Raising a lower bound one Pauli string at a time: 10 electrons in 8 orbitals of the molecule C₂H₆O₂ (SMILES CCOO)

The molecule C₂H₆O₂ (SMILES CCOO, with its heavy atoms numbered from the left). Bond lengths in Å: C2–O3 1.41; O3–O4 1.43; O4–H10 0.96. We keep 10 electrons in 8 atom-centred combinations of RHF/cc-pVDZ orbitals, and freeze the other 24. They are 1 = sp(O4→H10), 2 = s(H10), 3 = sp(C2→O3), 4 = sp(O3→C2), 5 = sp(O4), 6 = sp(O3→O4), 7 = sp(O4→O3), 8 = p(O4).

We keep only the states in which each of the orbital pairs (1, 2), (3, 4) and (6, 7) holds one up and one down electron. Orbitals 5 and 8 stay full. Each electron is then a qubit, which is 0 in the first orbital of its pair and 1 in the second. Qubits 1, 2 and 3 are the pairs' up electrons, and 4, 5 and 6 their down electrons. Leaving out states can only raise the energy, so a lower bound for these qubits is not one for the whole active space. In Pauli strings, with rounded coefficients in millihartree and without its constant or any very small terms, H is defined as the average of this sum and its image under the exchange of qubits 1 ↔ 4, 2 ↔ 5 and 3 ↔ 6:
−940 X1 − 480 Z1 − 994 X2 + 443 Z2 − 770 X3 + 15 Z3 − 2 X1Z2 + 3 Z1X2 − 13 Z1Z2 + 3 X1X3 + 20 X1Z3 − 7 Z1X3 − 106 Z1Z3 + 21 X1X4 − 40 X1Z4 + 185 Z1Z4 − 2 X1X5 − 3 X1Z5 + 3 Z1X5 − 12 Z1Z5 + 4 X1X6 + 20 X1Z6 − 11 Z1X6 − 143 Z1Z6 − 11 X2Z3 + 2 Y2Y3 + 7 Z2X3 − 109 Z2Z3 + 17 X2X5 + 11 X2Z5 + 189 Z2Z5 + 4 X2X6 − 11 X2Z6 + 11 Z2X6 − 147 Z2Z6 + 14 X3X6 − 3 X3Z6 + 225 Z3Z6

E₀ is the lowest eigenvalue of this H. Its energy is linear in the moments, the expectation values of Pauli strings. As H is real, we can take the state to be real, so that strings with an odd number of Y's have moment zero. We also average the state over the exchange, so that a string and its image have the same moment. Minimizing ⟨H⟩ over all values of the moments that meet a chosen set of necessary conditions is a semidefinite program, and gives a lower bound (the moment or sum-of-squares hierarchy, or bootstrap).

The conditions that we impose are:
- Box bounds: every moment is within ±1.
- The square O†O has ⟨O†O⟩ ≥ 0 for every real combination O of the operators in a chosen basis, so that their moment matrix ⟨A†B⟩ is positive semidefinite. The basis can hold 1 and any string on one or two qubits, times i if it has an odd number of Y's. Products follow from X² = Y² = Z² = 1, XY = iZ, YZ = iX and ZX = iY. A moment enters the program when it first appears in H or in a condition, so a larger basis can bring new unknowns. So we test a candidate on the known part of its matrix, leaving out the operators whose products with it are new moments.

This H is small enough to diagonalize, so we do that first. To make a trial state, we take the main kets of the exact lowest state, and optimize and round their amplitudes. This trial state, which we don't normalize, gives an upper bound. Its kets give the qubits in order, with Z = 1 on 0 and Z = −1 on 1.
ψ = 50|011010⟩ + 50|010011⟩ + 42|001010⟩ + 42|010001⟩ + 40|011000⟩ + 40|011110⟩ + 40|000011⟩ + 40|110011⟩ + 39|011011⟩ + 37|010010⟩ + 37|111010⟩ + 37|010111⟩ + 34|010000⟩ + 34|000010⟩ + 34|111011⟩ + 34|011111⟩ + 33|001110⟩ + 33|110001⟩ + 31|011100⟩ + 31|101010⟩ + 31|010101⟩ + 31|100011⟩ + 30|111000⟩ + 30|000111⟩ + 28|011001⟩ + 28|001011⟩ + 25|110010⟩ + 25|010110⟩ + 24|111001⟩ + 24|011101⟩ + 24|101011⟩ + 24|001111⟩ + 23|110000⟩ + 23|001000⟩ + 23|010100⟩ + 23|100010⟩ + 23|000110⟩ + 23|000001⟩ + 22|000000⟩ + 20|111110⟩ + 20|110111⟩ + 20|111111⟩ + 18|001100⟩ + 18|100001⟩ + 17|101000⟩ + 17|000101⟩ + 16|101110⟩ + 16|110101⟩ + 15|100000⟩ + 15|000100⟩ + 15|111100⟩ + 15|100111⟩ + 14|001001⟩ + 14|111101⟩ + 14|101111⟩ + 12|101001⟩ + 12|001101⟩ + 11|110110⟩ + 10|110100⟩ + 10|100110⟩ + 9|101100⟩ + 9|100101⟩ + 7|101101⟩ + 6|100100⟩
Its energy is U ≈ −2897.029. By the gap we mean U minus the lower bound, and by a gain or loss a rise or fall of the lower bound. We also use E₀ to judge our progress and decide when to stop.

We start with these operators in the basis:
Basis: 1, X1, Z1, X2, Z2, X3, X4, Z4, X5, Z5, X6, Z1Z3, X1Z4, Z1X4, Z1Z4, Z1Z6, Z2Z3, Z2Z5, Z2Z6, Z3Z4, Z3Z5, Z3Z6, Z4Z6, Z5Z6
The bound is then −2945.8.

At each step we look for single operators or small groups that would rule out the current minimizer, and shortlist them, mainly by cheap estimates that use ψ. We try each candidate by solving again, and keep the one that raises the bound most per operator. Those that we show or work through are picked afterwards: the winner, and a sample that favours large gains and violations. Choices are made before rounding, and ties or very near ties are broken arbitrarily. Gains, losses and computed bounds follow from the rounded gaps, so a very small gain or loss shows as zero. Moments, matrix entries, weights and other diagnostics are each rounded from unrounded values, so they can disagree in the last digits, or show as zero when small. Numbers are computed in floating point unless they are called proved. Proved bounds are rounded outwards, and the windows between them come from the printed numbers. By the minimizer we mean the optimal moments, taken near their analytic centre if they aren't unique.

The dual solution is a certificate: it writes ⟨H⟩ as the bound plus nonnegative terms, such as weighted squares. A term's slack is its value in ψ, so the slacks add up to the gap and show where the bound, or ψ, falls short. In a tight certificate, an operator's square can therefore have a large weight only if the operator nearly annihilates ψ. A certificate's split into squares isn't unique, so squares that we quote in different places can come from different splits.

Step 1. The gap is 48.8. We try 29 candidates, and show 12.
Terms with most slack, taking at most one from each block: 11(1 − ⟨X2Z3⟩) has 11; 11(1 − ⟨X2Z6⟩) has 11; the square of X2 + X5 + 0.55 X3 − 2.5 + … with weight 11 has 11.
(a) The minimizer has ⟨X2Z3⟩ = 1 (−0.01 in ψ; coefficient −11 in ⟨H⟩, counting every term with this moment), ⟨X2Z6⟩ = 1 (0.00 in ψ; coefficient −11 in ⟨H⟩) and ⟨Z3Z6⟩ = −0.26. For O = Z2X5 − 0.8 Z2Z3 − 0.8 Z2Z6,
⟨O†O⟩ = 2.28 − 1.6⟨X2Z6⟩ − 1.6⟨X2Z3⟩ + 1.28⟨Z3Z6⟩ = 2.28 − 1.60 − 1.60 − 0.33 = −1.25, against 2.0 in ψ.
Adding Z2X5 would bring in 14 new moments, and constrain ⟨X2Z3⟩ and ⟨X2Z6⟩, whose box-bound terms have slack 11.1 + 11.0 = 22.1. It gains 27.2.
(b) The minimizer has ⟨X2⟩ = 0.92 and ⟨Z3⟩ = −0.10. For O = iY2 − 0.7 Z2Z3 − 0.7 Z2Z6 − 0.6 Z2,
⟨O†O⟩ = 2.34 − 1.4⟨X2Z3⟩ − 1.4⟨X2Z6⟩ − 1.2⟨X2⟩ + 0.98⟨Z3Z6⟩ + 1.68⟨Z3⟩ = 2.34 − 1.40 − 1.40 − 1.10 − 0.25 − 0.17 = −1.98, against 0.94 in ψ.
Adding iY2 would constrain ⟨X2Z3⟩ and ⟨X2Z6⟩, whose box-bound terms have slack 11.1 + 11.0 = 22.1. It gains 35.5.
Gains from other candidates: Z3 → 25.6; Z6 → 25.6; Z1X2 → 20.9; Z1X5 → 20.2; Z1X6 → 3.3; iX2Y3 → 12.5; X2Z6 → 19.0; X3Z6 → 3.8; Z3X6 → 3.8; Z4X5 → 20.9.
We keep iY2. To see why iY2 and Z2 go together, note that iY2|001010⟩ = Z2|011010⟩. These kets have amplitudes 42 and 50 in ψ, so they cancel in iY2 − 0.84 Z2. Its square averages to 0.14 in ψ, against 1.0 for iY2 alone. The new certificate has iY2 in the square of X2 − 0.91 iY2 + 0.57 Z2 − 0.73 + …, with weight 117.

Step 2. The gap is 13.25. We try 29 candidates, and show 10.
Terms with most slack: the square of iY2 − 0.84 Z2 − 0.59 X2 + 1.19 + … with weight 19 has 4.4; 3.0(1 − ⟨X3Z6⟩) has 3.1; 2.0(1 + ⟨Y2Y3⟩) has 1.9.
(a) The minimizer has ⟨Y2Y3⟩ = −1 (−0.05 in ψ; coefficient 2 in ⟨H⟩), ⟨X3⟩ = 0.95, ⟨X1X2⟩ = 0.88 and ⟨X1Z2Z3⟩ = −0.07. For O = X2 + iZ2Y3 − 0.6 X1 − 0.6 Z2Z3,
⟨O†O⟩ = 2.72 + 2⟨Y2Y3⟩ − 1.2⟨X1X2⟩ − 1.2⟨X3⟩ + 0.72⟨X1Z2Z3⟩ = 2.72 − 2.00 − 1.06 − 1.14 − 0.05 = −1.53, against 0.47 in ψ.
Adding iZ2Y3 would bring in the new moments ⟨Z1Z2X3⟩ and ⟨Z1Z5X6⟩. It gains 2.88.
(b) The minimizer has ⟨X3Z6⟩ = 1 (−0.02 in ψ; coefficient −3 in ⟨H⟩) and ⟨Z3⟩ = −0.08. For O = X3 + X3Z6 − 1.3,
⟨O†O⟩ = 3.69 + 2⟨Z3⟩ − 2.6⟨X3⟩ − 2.6⟨X3Z6⟩ = 3.69 − 0.16 − 2.47 − 2.60 = −1.54, against 1.2 in ψ.
Adding X3Z6 would bring in 8 new moments. It gains 4.80.
Gains from other candidates: iY3 → 7.14; Z3 → 4.70; Z6 → 4.77; Z1X6 → 5.13; X2X3 → 2.39; X2X3 and X2Z6 → 6.08; iY2Z3 → 2.80; iY3X6 → 2.96.
We keep iY3.

If a square averages to −v at the minimizer, forcing it up to zero should raise the bound by about kv²/2, where k is its stiffness. A new operator often gains more than that, since it allows other squares too. One extra solve gives the stiffness of every square: 1/k = gᵀ(∇²Φ)⁻¹g, where g is the gradient of that average with respect to the independent moments, and Φ = −μ Σ log det is the interior-point solver's barrier, summed over the blocks and scalar inequalities, at the central path's point with μ = gap/200. These estimates can be a poor guide, so we leave them out at steps where box bounds account for much of the gap.

Step 3. The gap is 6.11. We try 29 candidates, and show 10.
Terms with most slack: the square of iY2 − 0.97 X3 − 0.84 Z2 + 0.65 + … with weight 26 has 3.0.
The off-diagonal moments that lower the minimizer's energy most, relative to ψ, are ⟨Z1X6⟩ = 0.49 (0.35 in ψ; coefficient −11 in ⟨H⟩), ⟨X1⟩ = 0.9151 (0.9134 in ψ; coefficient −940 in ⟨H⟩) and ⟨X1Z6⟩ = −0.09 (−0.03 in ψ; coefficient 20 in ⟨H⟩).
The minimizer has ⟨Z1Z3Z6⟩ = 0.39 (−0.10 in ψ), ⟨X1Z3Z6⟩ = −0.51 (−0.24 in ψ; coefficient 0 in ⟨H⟩), ⟨X1⟩ = 0.92 and ⟨Z1⟩ = 0.36. For O = iY1 − Z1 + 0.6 X1 + 0.6 Z3Z6,
⟨O†O⟩ = 2.72 − 2⟨X1⟩ − 1.2⟨Z1⟩ − 1.2⟨Z1Z3Z6⟩ + 0.72⟨X1Z3Z6⟩ = 2.72 − 1.84 − 0.43 − 0.47 − 0.37 = −0.39, against 0.40 in ψ.
Adding iY1 would bring in the new moments ⟨Y1Y2⟩ and ⟨Y1Y3⟩, and give the enlarged matrix the lowest eigenvalue −0.43, whose eigenvector's square has stiffness 41, which suggests a gain of 3.8. It gains 3.50.
Other candidates:
add | lowest eigenvector of the enlarged matrix | eigenvalue −v | eigenvector's square in ψ | k | kv²/2 | gain
Z3 | 0.6 Z3 − 0.4 iY3 + 0.3 Z3Z6 − 0.3 X6 + … | −0.28 | 0.26 | 31 | 1.2 | 2.40
iY4 | 0.6 iY4 − 0.4 X1Z4 − 0.4 Z4 + 0.4 Z3Z6 + … | −0.43 | 0.40 | 41 | 3.8 | 3.50
Z6, X3Z6 | 0.6 Z6 − 0.5 X3Z6 + 0.3 iY3 − 0.3 Z3Z4 + … | −0.33 | 0.14 | 74 | 4.0 | 2.76
iX1Y4 | 0.5 iX1Y4 − 0.4 X1Z4 + 0.4 Z3Z6 − 0.3 Z4 + … | −0.38 | 0.44 | 31 | 2.2 | 1.50
iX1Y6, X1Z6 | 0.7 X1Z6 − 0.6 iX1Y6 − 0.3 Z3Z4 + 0.1 + … | −0.10 | 0.21 | 130 | 0.65 | 1.22
Z1X6 | 0.6 Z1X6 + 0.4 Z3Z6 + 0.4 X1 − 0.3 Z1 + … | −0.22 | 0.36 | 53 | 1.3 | 1.55
iY3Z6 | 0.7 Z3Z6 − 0.5 iY3Z6 − 0.2 X1Z4 − 0.2 Z1X4 + … | −0.45 | 0.36 | 17 | 1.7 | 2.56
iZ3Y6 | 0.7 Z3Z6 − 0.5 iZ3Y6 − 0.2 Z1X4 − 0.2 X1Z4 + … | −0.45 | 0.36 | 16 | 1.6 | 2.43
iY4Z5, Z4Z5 | 0.6 Z4Z5 − 0.5 iY4Z5 + 0.4 Z3Z6 + 0.3 Z2 + … | −0.28 | 0.30 | 2.2 | 0.09 | 1.12
We keep iY1. Note that iY1|110011⟩ = Z1|010011⟩. These kets have amplitudes 40 and 50 in ψ, so they cancel in iY1 − 0.8 Z1. Its square averages to 0.18 in ψ, against 1.0 for iY1 alone. The new certificate has iY1 in the square of X1 + 0.77 iY1 − 0.53 Z1 − 0.14 Z1Z4 − 0.85 + …, with weight 132, and its cross terms with iY1 supply −29 of the coefficient −40 of ⟨X1Z4⟩ in ⟨H⟩.

Step 4. The gap is 2.609. We try 29 candidates, and show 9.
Off the diagonal, the energy is lowered most by ⟨X1⟩ = 0.9149 (0.9134 in ψ; coefficient −940 in ⟨H⟩), ⟨X1Z3⟩ = −0.08 (−0.02 in ψ; coefficient 20 in ⟨H⟩), ⟨X3Z6⟩ = 0.10 (−0.02 in ψ; coefficient −3 in ⟨H⟩) and ⟨X3X6⟩ = 0.971 (0.990 in ψ; coefficient 14 in ⟨H⟩).
add | eigenvector | −v | in ψ | k | kv²/2 | gain
Z3 | 0.6 X6 − 0.5 Z3 + 0.4 iY3 − 0.3 Z3Z6 + … | −0.13 | 0.049 | 64 | 0.54 | 0.853
Z6 | 0.7 X3 − 0.3 X2 − 0.3 X4 − 0.3 Z6 + … | −0.048 | 0.050 | 230 | 0.26 | 1.041
iZ1Y4 | 0.6 Z1Z4 − 0.5 iZ1Y4 + 0.5 Z2Z5 − 0.2 Z1X4 + … | −0.30 | 0.30 | 2.4 | 0.11 | 0.350
iY2Z3 | 0.7 Z2Z3 − 0.5 iY2Z3 + 0.3 Z5Z6 + 0.2 Z1Z6 + … | −0.19 | 0.20 | 5.5 | 0.10 | 0.612
iY2Z5 | 0.7 Z2Z5 − 0.5 iY2Z5 + 0.3 Z1Z4 + 0.2 Z3Z6 + … | −0.33 | 0.29 | 3.3 | 0.18 | 0.354
iZ2Y5 | 0.7 Z2Z5 − 0.5 iZ2Y5 + 0.3 Z1Z4 + 0.2 Z3Z6 + … | −0.34 | 0.29 | 3.2 | 0.18 | 0.332
iZ3Y5 | 0.7 Z3Z5 − 0.5 iZ3Y5 + 0.3 Z2Z6 + 0.2 Z4Z6 + … | −0.17 | 0.16 | 8.5 | 0.12 | 0.348
iY3Z6 | 0.6 Z3Z6 − 0.5 iY3Z6 + 0.4 Z2Z5 + 0.3 Z1Z4 + … | −0.23 | 0.33 | 3.1 | 0.082 | 0.967
Z3X6 | 0.5 Z3X6 − 0.4 iY3 − 0.4 Z2 − 0.5 + … | −0.10 | 0.020 | 170 | 0.85 | 0.780
We keep Z6.

Step 5. The gap is 1.568. We try 29 candidates, and show 11.
(a) The minimizer has ⟨Z1Z2Z4Z5⟩ = −0.60 (0.00 in ψ) and ⟨X1⟩ = 0.91. For O = Z1Z4 − 0.8 iZ1Y4 + 0.5 Z2Z5,
⟨O†O⟩ = 1.89 − 1.6⟨X1⟩ + ⟨Z1Z2Z4Z5⟩ = 1.890 − 1.456 − 0.600 = −0.166, against 0.42 in ψ.
Adding iZ1Y4 would bring in the new moments ⟨Z1Y2Y4⟩ and ⟨Z1Y3Y4⟩, and give eigenvalue −0.31 and stiffness 5.1, so we expect 0.25. It gains 0.263.
(b) The minimizer has ⟨Z2Z3Z5Z6⟩ = −0.41 (0.02 in ψ), ⟨Z1Z2Z3Z6⟩ = −0.29 (0.03 in ψ), ⟨X3⟩ = 0.96 and ⟨Z1Z5⟩ = −0.10. For O = Z2Z3 − 0.9 iZ2Y3 + 0.4 Z5Z6 + 0.3 Z1Z6,
⟨O†O⟩ = 2.06 − 1.8⟨X3⟩ + 0.8⟨Z2Z3Z5Z6⟩ + 0.6⟨Z1Z2Z3Z6⟩ + 0.24⟨Z1Z5⟩ = 2.060 − 1.728 − 0.328 − 0.174 − 0.024 = −0.194, against 0.34 in ψ.
Adding iZ2Y3 would bring in the new moments ⟨Y1Z2Y3⟩, ⟨Z1Z2X3⟩ and ⟨Z1Z5X6⟩, and give eigenvalue −0.18 and stiffness 3.2, so we expect 0.052. It gains 0.554.
Gains from other candidates: Z3 → 0.516; iY2X3 and Z2X3 → 0.100; iY2Z3 → 0.483; iY2Z5 → 0.256; iZ2Y5 → 0.234; Z3X5 → 0.133; iY3Z6 → 0.336; iY4X5 → 0.140; iY5Z6 → 0.478.
We keep iZ2Y3. The new certificate has iZ2Y3 in the square of X2 − 0.52 X6 − 0.27 iZ2Y3 − 0.34 + …, with weight 56.

Step 6. The gap is 1.014. We try 29 candidates, and show 7.
Terms with most slack: the square of X1 + 0.79 X3 + 0.44 iY2 − 2.09 + … with weight 113 has 0.28.
(a) The minimizer has ⟨Z1Z2Z4Z5⟩ = −0.75 (0.00 in ψ) and ⟨X2⟩ = 0.93. For O = Z2Z5 − 0.8 iY2Z5 + 0.6 Z1Z4,
⟨O†O⟩ = 2 − 1.6⟨X2⟩ + 1.2⟨Z1Z2Z4Z5⟩ = 2.00 − 1.49 − 0.90 = −0.39, against 0.50 in ψ.
Adding iY2Z5 would bring in the new moments ⟨Y2Y5⟩, ⟨Y1Y2Z5⟩ and ⟨Y2Y3Z5⟩, and give eigenvalue −0.34 and stiffness 6.2, so we expect 0.36. It gains 0.177.
(b) The minimizer has ⟨X1⟩ = 0.91, ⟨Z1⟩ = 0.36 and ⟨X1Z2Z4Z5⟩ = 0.27. For O = Z1Z4 − 0.8 iZ1Y4 + 0.7 Z2Z5 − 0.4 Z1X4,
⟨O†O⟩ = 2.29 − 1.6⟨X1⟩ + 1.4⟨Z1Z2Z4Z5⟩ − 0.64⟨Z1⟩ − 0.56⟨X1Z2Z4Z5⟩ = 2.29 − 1.46 − 1.05 − 0.23 − 0.15 = −0.60, against 0.60 in ψ.
Adding iZ1Y4 would bring in the new moments ⟨Z1Y2Y4⟩, ⟨Z1Y3Y4⟩ and ⟨Z1Z2Y3Y4⟩, and give eigenvalue −0.36 and stiffness 6.1, so we expect 0.40. It gains 0.267.
Gains from other candidates: Z3 → 0.227; iX1Y3 and X1Z3 → 0.237; iX2Y4 → 0.114; X2Z4 → 0.128; iY3Z6 → 0.238.
We keep iZ1Y4. Note that iZ1Y4|011110⟩ = Z1Z4|011010⟩. These kets have amplitudes 40 and 50 in ψ, so they cancel in iZ1Y4 − 0.8 Z1Z4. Its square averages to 0.18 in ψ, against 1.0 for iZ1Y4 alone. The new certificate has iZ1Y4 in the square of iZ1Y4 − 0.83 Z1Z4 − 0.68 X4 − 0.15 Z4 + …, with weight 81, and its cross terms with iZ1Y4 supply −24 of the coefficient −40 of ⟨X1Z4⟩ in ⟨H⟩.

Step 7. The gap is 0.747. We try 29 candidates, and show 7.
add | eigenvector | −v | in ψ | k | kv²/2 | gain
iZ1Y2, Z1Z2 | 0.5 X3 − 0.4 Z1Z2 + 0.4 iZ1Y2 + 0.4 Z2Z3 + … | −0.0075 | 0.0061 | 48 | 0.001 | 0.059
iY1Z3 | 0.5 Z1Z3 − 0.5 iY1Z3 − 0.4 X6 + 0.3 X3 + … | −0.015 | 0.0050 | 150 | 0.017 | 0.246
iZ1Y3 | 0.5 Z1Z3 − 0.5 iZ1Y3 + 0.4 Z2Z3 − 0.4 iZ2Y3 + … | −0.022 | 0.0051 | 23 | 0.006 | 0.255
iY2Z5 | 0.5 Z2Z5 − 0.5 iY2Z5 + 0.3 Z1 + 0.3 Z4 + … | −0.038 | 0.0050 | 26 | 0.019 | 0.049
iZ2Y5 | 0.5 Z2Z5 − 0.5 iZ2Y5 + 0.3 Z4 + 0.3 Z1 + … | −0.039 | 0.0053 | 24 | 0.018 | 0.035
iZ3Y6 | 0.5 iZ3Y6 − 0.5 Z3Z6 + 0.3 Z1X4 + 0.3 X1Z4 + … | −0.014 | 0.0023 | 41 | 0.004 | 0.192
iZ4Y6 | 0.5 Z4Z6 − 0.5 iZ4Y6 − 0.5 X3 + 0.4 X4 + … | −0.014 | 0.0027 | 520 | 0.051 | 0.216
We keep iZ1Y3.

Step 8. The gap is 0.492. We try 29 candidates, and show 9.
Terms with most slack: the square of X6 − 0.91 iY2 + 0.75 Z2 − 1.98 + … with weight 129 has 0.15.
add | eigenvector | −v | in ψ | k | kv²/2 | gain
Z3 | 0.5 Z3 − 0.5 iY3 − 0.4 X1Z4 − 0.3 X4 + … | −0.0012 | 0.0016 | 15000 | 0.011 | 0.026
iY1Z2, iZ1Y5, Z1Z5 | 0.5 Z1Z5 − 0.5 X6 − 0.5 iZ1Y5 + 0.3 X4 + … | −0.017 | 0.0016 | 98 | 0.014 | 0.059
iY1Z3 | 0.4 iY1Z3 − 0.4 Z2Z3 + 0.4 iZ2Y3 − 0.4 Z1Z3 + … | −0.0032 | 0.0034 | 3400 | 0.017 | 0.049
Y2Y3 | 0.6 X3 − 0.4 iZ2Y3 − 0.3 Y2Y3 − 0.6 + … | −0.00075 | 0.00074 | 29000 | 0.008 | 0.034
iY2Z5 | 0.5 Z2Z5 − 0.5 iY2Z5 + 0.3 Z4 + 0.3 Z1 + … | −0.033 | 0.0036 | 46 | 0.025 | 0.048
iZ2Y5 | 0.5 Z2Z5 − 0.5 iZ2Y5 + 0.3 Z4 + 0.3 Z1 + … | −0.034 | 0.0038 | 43 | 0.025 | 0.039
iZ3Y4 | 0.5 Z2Z3 − 0.5 iZ2Y3 + 0.5 Z3Z4 − 0.4 iZ3Y4 + … | −0.013 | 0.0044 | 120 | 0.010 | 0.044
iY3Z5 | 0.5 Z3Z5 − 0.5 iY3Z5 + 0.5 Z1Z3 − 0.4 iZ1Y3 + … | −0.017 | 0.0053 | 38 | 0.005 | 0.049
iY3Z6 | 0.5 Z3Z6 − 0.5 iY3Z6 + 0.3 Z2Z3 − 0.3 iZ2Y3 + … | −0.0086 | 0.0035 | 120 | 0.004 | 0.074
We keep iY3Z6. Note that iY3Z6|011011⟩ = Z3Z6|010011⟩. These kets have amplitudes 39 and 50 in ψ, so they cancel in iY3Z6 − 0.78 Z3Z6. Its square averages to 0.11 in ψ, against 1.0 for iY3Z6 alone. The new certificate has iY3Z6 in the square of Z3Z6 − 0.91 iY3Z6 − 0.17 X3 + 0.42 + …, with weight 160, and its cross terms with iY3Z6 supply −292 of the coefficient −770 of ⟨X3⟩ in ⟨H⟩.

With 8 operators added, the bound is −2897.447 and the gap is 0.418. We stop here, because little is left to gain in this way.

Putting every allowed operator into the basis would leave a gap of 0.256.

To see which of the first 7 choices still matter, we take each out of the final basis in turn:
operators | gain when added | loss if removed now
iY2 | 35.5 | 4.74
iY3 | 7.14 | 0.323
iY1 | 3.50 | 1.397
Z6 | 1.041 | 0.513
iZ2Y3 | 0.554 | 0.185
iZ1Y4 | 0.267 | 0.127
iZ1Y3 | 0.255 | 0.140

The sum-of-squares certificate for the conditions that we chose, rounded to rational numbers and verified in exact arithmetic, proves E₀ ≥ −2897.448. These are some of its main squares:
weight | operator | slack
330 | iY1 − 0.92 Z1 + 0.41 X1 − 0.12 X1Z4 + … | 0.071
274 | iY2 − 0.91 Z2 − 0.45 X2 − 0.16 Z5 + … | 0.105
177 | Z3Z6 − 0.82 iY3Z6 − 0.25 X3 + 0.74 + … | 0.059
164 | X2 − 0.41 Z2 − 0.24 X3 − 0.75 + … | 0.040
135 | X6 + 0.29 X5 − 0.26 iY3Z6 − 0.89 + … | 0.029
64 | X1 + 0.52 X3 + 0.39 Z1 − 2.12 + … | 0.049
Note that Z1|110011⟩ = iY1|010011⟩. These kets have amplitudes 40 and 50 in ψ, so they cancel in Z1 − 0.8 iY1. Its square averages to 0.18 in ψ, against 1.0 for Z1 alone.

With the trial state, we have proved −2897.448 ≤ E₀ ≤ −2897.029, a window of 0.419. Our earlier diagonalization gave E₀ ≈ −2897.285, so the lower bound is off by 0.163 and the upper by 0.256.